Magnetization curves of an Ising model on the hcp lattice, with J₁, J₁′, J₂ and J₄

The infinite hcp lattice consists of the integer points (x, y, z) with x − y ≡ 0 mod 3 for even z and x − y ≡ 1 mod 3 for odd z, with metric R² = x² + xy + y² + 2z². Each site has a spin σ = ±1, and H = Σ J σᵢσⱼ, counting each pair once, with couplings labelled by symmetry class.

class | R² | example | pairs per site
1 | 3 | (0,0,0) to (1,1,0), Δz = 0 | 3
1′ | 3 | (0,0,0) to (1,0,1), Δz = ±1 | 3
2 | 6 | (0,0,0) to (0,2,1) | 3
4 | 9 | (0,0,0) to (2,1,1), Δz = ±1 | 6

Bound the least energy per site E₀ at each magnetization M from 0 to 1, for (J₁, J₁′, J₂, J₄) = (4, 4, 1, 1), (20, 19, 17, 5), (20, 17, 5, 2) and (8, 2, 1, −1).

With spatial averages M = ⟨σ⟩ and C = ⟨σᵢσⱼ⟩, the energy per site is E = 3J₁C₁ + 3J₁′C₁′ + 3J₂C₂ + 6J₄C₄. An inequality that holds in every state of a small cluster can be averaged over all the cluster's symmetry images. That makes it a linear constraint on these moments in any configuration, periodic or not. Below, a, b, c, … are the values on a cluster's sites, in order, and brackets give the classes of their pairs. Coexisting domains of two structures attain the chord between their points (M, E). Kanamori's method proves a chord to be E₀ by writing E minus the chord as a sum of nonnegative terms.

For (4, 4, 1, 1), E = 12C₁ + 12C₁′ + 3C₂ + 6C₄. A search of periodic cells suggests these structures, with moments (M, C₁, C₁′, C₂, C₄):
I: σ = −1 only where z ≡ 1 mod 2 (2-site cell); (0, 1, −1, −1, −1); E = −9
II: σ = −1 only where 2x + 3z ≡ 0, 2 mod 6 (6-site cell); (1/3, 1/3, −1/3, −1/3, −1/3); E = −3
III: σ = −1 only at (0,0,0), (0,2,1), with periods (0,0,2), (2,2,0), (−2,4,0) (8-site cell, D0₁₉ order); (1/2, 0, 0, 1, 0); E = 3
IV: σ = −1 only where 2x + 3z ≡ 1 mod 6 (6-site cell); (2/3, 1/3, 1/3, 1/3, 1/3); E = 11
V: σ = +1 everywhere; (1, 1, 1, 1, 1); E = 33

On the pair a (0,0,0), b (2,1,1) [in class 4], L₁ = ⟨(1−a)(1−b)⟩ = 1 − 2M + C₄ ≥ 0.
On the rhombus a (0,0,0), b (1,1,0), c (0,−1,1), d (1,0,1) [ab, cd in class 1; ac, ad, bd in 1′; bc in 4], ⟨(a+b+c+d−1)²⟩ = 5 − 8M + 4C₁ + 6C₁′ + 2C₄ ≥ 1, as the sum is odd, so L₂ = 2 − 4M + 2C₁ + 3C₁′ + C₄ ≥ 0.
On a (0,0,0), b (1,1,0), c (−1,2,0), d (1,0,1), e (2,1,1), f (0,2,1) [ab, ac, bc, de, df, ef in 1; ad, bd, be, bf, cf in 1′; af, cd in 2; ae, ce in 4], ⟨(a+b+c+d+e+f−1)²⟩ = 7 − 12M + 12C₁ + 10C₁′ + 4C₂ + 4C₄ ≥ 1, so L₃ = 3 − 6M + 6C₁ + 5C₁′ + 2C₂ + 2C₄ ≥ 0.
Chord I–II is exact, as E − (18M − 9) = (3/2)L₁ + (3/2)L₂ + (3/2)L₃ ≥ 0.
On the sites of L₃, ⟨(a+b+c+d+e+f−3)²⟩ = 15 − 36M + 12C₁ + 10C₁′ + 4C₂ + 4C₄ ≥ 1, so L₄ = 7 − 18M + 6C₁ + 5C₁′ + 2C₂ + 2C₄ ≥ 0.
Chord II–III is exact, as E − (36M − 15) = (3/2)L₁ + (3/2)L₂ + (3/2)L₄ ≥ 0.
On (0,0,0), (1,0,1) [in class 1′], L₅ = ⟨(1−a)(1−b)⟩ = 1 − 2M + C₁′ ≥ 0.
On (0,0,0), (1,1,0) [in class 1], L₆ = ⟨(1−a)(1−b)⟩ = 1 − 2M + C₁ ≥ 0.
Chord III–IV is exact, as E − (48M − 21) = 3L₁ + (3/2)L₄ + (9/2)L₅ + 3L₆ ≥ 0.
On (0,0,0), (0,2,1) [in class 2], L₇ = ⟨(1−a)(1−b)⟩ = 1 − 2M + C₂ ≥ 0.
Chord IV–V is exact, as E − (66M − 33) = 6L₁ + 12L₅ + 12L₆ + 3L₇ ≥ 0.

So in a field, with energy E − hM, M = 0 for 0 < h < 18, M = 1/3 for 18 < h < 36, M = 1/2 for 36 < h < 48, M = 2/3 for 48 < h < 66 and M = 1 for h > 66. A linear program at fixed M also bounds E₀, starting from the range that the one-site moment leaves each term alone (Fréchet's inequalities). The table gives its bound at the M of I, II, III and IV as larger clusters are admitted, and the worst gap there, relative to the 9 by which I beats a random arrangement with the same M, which has E = 0.

M | 0 | 1/3 | 1/2 | 2/3 | gap
each term alone (Fréchet) | −33 | −11 | 0 | 11 | 267%
plus L on ≤ 4 sites | −17 | −17/3 | 0 | 11 | 89%
plus L on ≤ 6 sites | −9 | −3 | 3 | 11 | 0

For (20, 19, 17, 5), E = 60C₁ + 57C₁′ + 51C₂ + 30C₄. The candidates are:
I: M = 0, E = −78
II: M = 1/3, E = −26
IV: M = 2/3, E = 66
V: M = 1, E = 198

Chord I–II is exact, as E − (156M − 78) = 10L₁ + 10L₃ + 7L₅ + 31L₇ ≥ 0.
Chord II–IV is exact, as E − (276M − 118) = 10L₁ + 10L₄ + 7L₅ + 31L₇ ≥ 0.
Chord IV–V is exact, as E − (396M − 198) = 30L₁ + 57L₅ + 60L₆ + 51L₇ ≥ 0.
So M = 0 for 0 < h < 156, M = 1/3 for 156 < h < 276, M = 2/3 for 276 < h < 396 and M = 1 for h > 396. At M = 0 the linear program's bound, with Fréchet's inequalities always kept, drops from −78 to −111 without L₃. No other single L matters there.

For (20, 17, 5, 2), E = 60C₁ + 51C₁′ + 15C₂ + 12C₄. The candidates are:
VI: σ = −1 only where 2x + 3z ≡ 0, 3, 5 mod 6 (6-site cell); (0, −1/3, −1/9, −1/9, −1/9); E = −86/3
VII: σ = −1 only where 2y + 7z ≡ 0, 1, 2, 5, 8, 11 mod 14 (14-site cell); (1/7, −1/3, −1/7, 5/21, 1/21); E = −162/7
VIII: σ = −1 only where y ≡ 0 mod 3 (6-site cell); (1/3, −1/3, 1/9, 1/9, 1/9); E = −34/3
IX: σ = −1 only where y + 2z ≡ 0 mod 4 (8-site cell); (1/2, 0, 0, 2/3, 1/3); E = 14
IV: M = 2/3, E = 46
V: M = 1, E = 138

On (0,0,0), (1,1,0), (−1,2,0) [all pairs in class 1], (a+b+c)² ≥ 1 gives L₈ = 1 + 3C₁ ≥ 0.
On the regular tetrahedron a (2,−1,0), b (0,0,0), c (1,1,0), d (1,0,1) [ab, ac, bc in 1; ad, bd, cd in 1′], ⟨(a+b+c+d−1)²⟩ = 5 − 8M + 6C₁ + 6C₁′ ≥ 1, so L₉ = 2 − 4M + 3C₁ + 3C₁′ ≥ 0.
On the regular octahedron a (0,0,0), b (1,1,0), c (−1,2,0), d (1,0,1), e (−1,1,1), f (0,2,1) [ab, ac, bc, de, df, ef in 1; ad, ae, bd, bf, ce, cf in 1′; af, be, cd in 2], ⟨(a+b+c+d+e+f−1)²⟩ = 7 − 12M + 12C₁ + 12C₁′ + 6C₂ ≥ 1, so L₁₀ = 1 − 2M + 2C₁ + 2C₁′ + C₂ ≥ 0.
On a (2,−1,0), b (0,0,0), c (−2,1,0), d (1,1,0), e (−1,2,0), f (0,3,0), g (0,−1,1), k (1,0,1), l (−1,1,1), m (2,1,1), o (0,2,1), p (−2,3,1), add these lines, whose means follow the arrows:
  −(a + c + f + g + m + p) − 3(b + d + e + k + l + o) → −24M
  4(bd + be + de + kl + ko + lo) + 2(ab + ad + bc + ce + df + ef + gk + gl + km + lp + mo + op) → 48C₁
  5(bk + bl + dk + do + el + eo) + 3(ak + bg + cl + dm + ep + fo) → 48C₁′
  2(bo + dl + ek) + ag + am + cg + cp + fm + fp → 12C₂
  al + ao + bm + bp + ck + co + dg + dp + eg + em + fk + fl → 12C₄
Over 2¹² states the least sum is −24, so L₁₁ = 2 − 2M + 4C₁ + 4C₁′ + C₂ + C₄ ≥ 0.
On a (2,−1,0), b (0,0,0), c (3,0,0), d (1,1,0), e (−1,2,0), f (2,2,0), g (0,3,0), k (3,−1,1), l (1,0,1), m (−1,1,1), o (2,1,1), p (0,2,1), r (1,3,1), add:
  −(k + m + r) − 2(a + b + c + e + f + g) − 4(l + o + p) − 5d → −32M
  4(lo + lp + op) + 3(ab + cf + eg) + 2(ad + bd + cd + de + df + dg + kl + ko + lm + mp + or + pr) → 45C₁
  4(dl + do + dp) + 3(al + bl + co + ep + fo + gp) + ak + bm + ck + em + fr + gr → 36C₁′
  ao + bp + cl + dk + dm + dr + el + fp + go → 9C₂
  am + ap + bk + bo + cp + cr + eo + er + fk + fl + gl + gm → 12C₄
Over 2¹³ states the least sum is −22, so L₁₂ = 22 − 32M + 45C₁ + 36C₁′ + 9C₂ + 12C₄ ≥ 0.
Chord VI–VII is not proved: E − ((116/3)M − 962/33) = (14/11)L₈ + (5/33)L₉ + (52/11)L₁₀ + (56/11)L₁₁ + (19/33)L₁₂ ≥ 0 falls 16/33 short, at moments (1/11, −1/3, −7/33, 3/11, 1/11) for which no structure was found.
Chord VII–VIII is exact, as E − (62M − 32) = 6L₃ + L₈ + 5L₉ + 3L₁₀ ≥ 0.
On the sites of L₁₀, ⟨(a+b+c+d+e+f−3)²⟩ = 15 − 36M + 12C₁ + 12C₁′ + 6C₂ ≥ 1, so L₁₃ = 7 − 18M + 6C₁ + 6C₁′ + 3C₂ ≥ 0.
Chord VIII–IX is exact, as E − (152M − 62) = 6L₄ + 3L₆ + 5L₉ + L₁₃ ≥ 0.
Chord IX–IV is exact, as E − (192M − 82) = 6L₄ + 15L₅ + 18L₆ + L₁₃ ≥ 0.
Chord IV–V is exact, as E − (276M − 138) = 12L₁ + 51L₅ + 60L₆ + 15L₇ ≥ 0.
So M = 1/3 for 62 < h < 152, M = 1/2 for 152 < h < 192, M = 2/3 for 192 < h < 276 and M = 1 for h > 276. This leaves out the structures next to an unproved chord. At M = 0 the linear program's bound drops from −86/3 to −29 without L₃, −30 without L₈, −63/2 without L₁₀ and −30 without L₁₁. No other single L matters there.

For (8, 2, 1, −1), E = 24C₁ + 6C₁′ + 3C₂ − 6C₄. The candidates are:
X: σ = −1 only where x + y + z ≡ 0 mod 2 (4-site cell); (0, −1/3, 1/3, −1, 1/3); E = −11
VIII: M = 1/3, E = −23/3
XI: σ = −1 only where 4x − y ≡ 0, 7 mod 18 (12-site cell); (2/3, 1/3, 1/3, 1/3, 2/3); E = 7
V: M = 1, E = 27

On the sites of L₁₂, add:
  2(lo + lp + op) + ab + ac + ad + bd + be + cd + cf + de + df + dg + eg + fg + kl + ko + lm + mp + or + pr → 24C₁
  −(al + bl + co + ep + fo + gp) − 2(dl + do + dp) → −12C₁′
  −(ao + bp + cl + el + fp + go) → −6C₂
  −(am + bk + cr + er + fk + gm) − 2(ap + bo + cp + eo + fl + gl) → −18C₄
Over 2¹³ states the least sum is −12, so L₁₄ = 2 + 4C₁ − 2C₁′ − C₂ − 3C₄ ≥ 0.
Chord X–VIII is exact, as E − (10M − 11) = 2L₈ + 5L₁₀ + 2L₁₄ ≥ 0.
On the tetrahedron a (0,0,0), b (1,1,0), c (−1,2,0), d (0,−1,1) [ab, ac, bc in 1; ad in 1′; bd, cd in 4], ⟨(a+b+c−d−1)²⟩ = 5 − 4M + 6C₁ − 2C₁′ − 4C₄ ≥ 1, so L₁₅ = 2 − 2M + 3C₁ − C₁′ − 2C₄ ≥ 0.
On a (0,0,0), b (1,1,0), c (−1,2,0), d (0,3,0), e (1,0,1), f (−1,1,1), g (2,1,1), k (0,2,1), add:
  −2(a + b + c + e + f + k) → −12M
  ab + ac + bc + bd + cd + ef + eg + ek + fk + gk → 10C₁
  af − (bg + dk) → −C₁′
  −dg → −C₂
  −(ag + cg + de + df) → −4C₄
Over 2⁸ states the least sum is −8, so L₁₆ = 8 − 12M + 10C₁ − C₁′ − C₂ − 4C₄ ≥ 0.
Chord VIII–XI is exact, as E − (44M − 67/3) = 3L₆ + (4/3)L₁₃ + L₁₅ + L₁₆ ≥ 0.
Chord XI–V is exact, as E − (60M − 33) = 9L₅ + 15L₆ + 3L₇ + 3L₁₅ ≥ 0.
So M = 0 for 0 < h < 10, M = 1/3 for 10 < h < 44, M = 2/3 for 44 < h < 60 and M = 1 for h > 60. At M = 0 the linear program's bound drops from −11 to −63/5 without L₈, −273/19 without L₁₀ and −13 without L₁₄. No other single L matters there.

The searches whose results were kept took 1 s.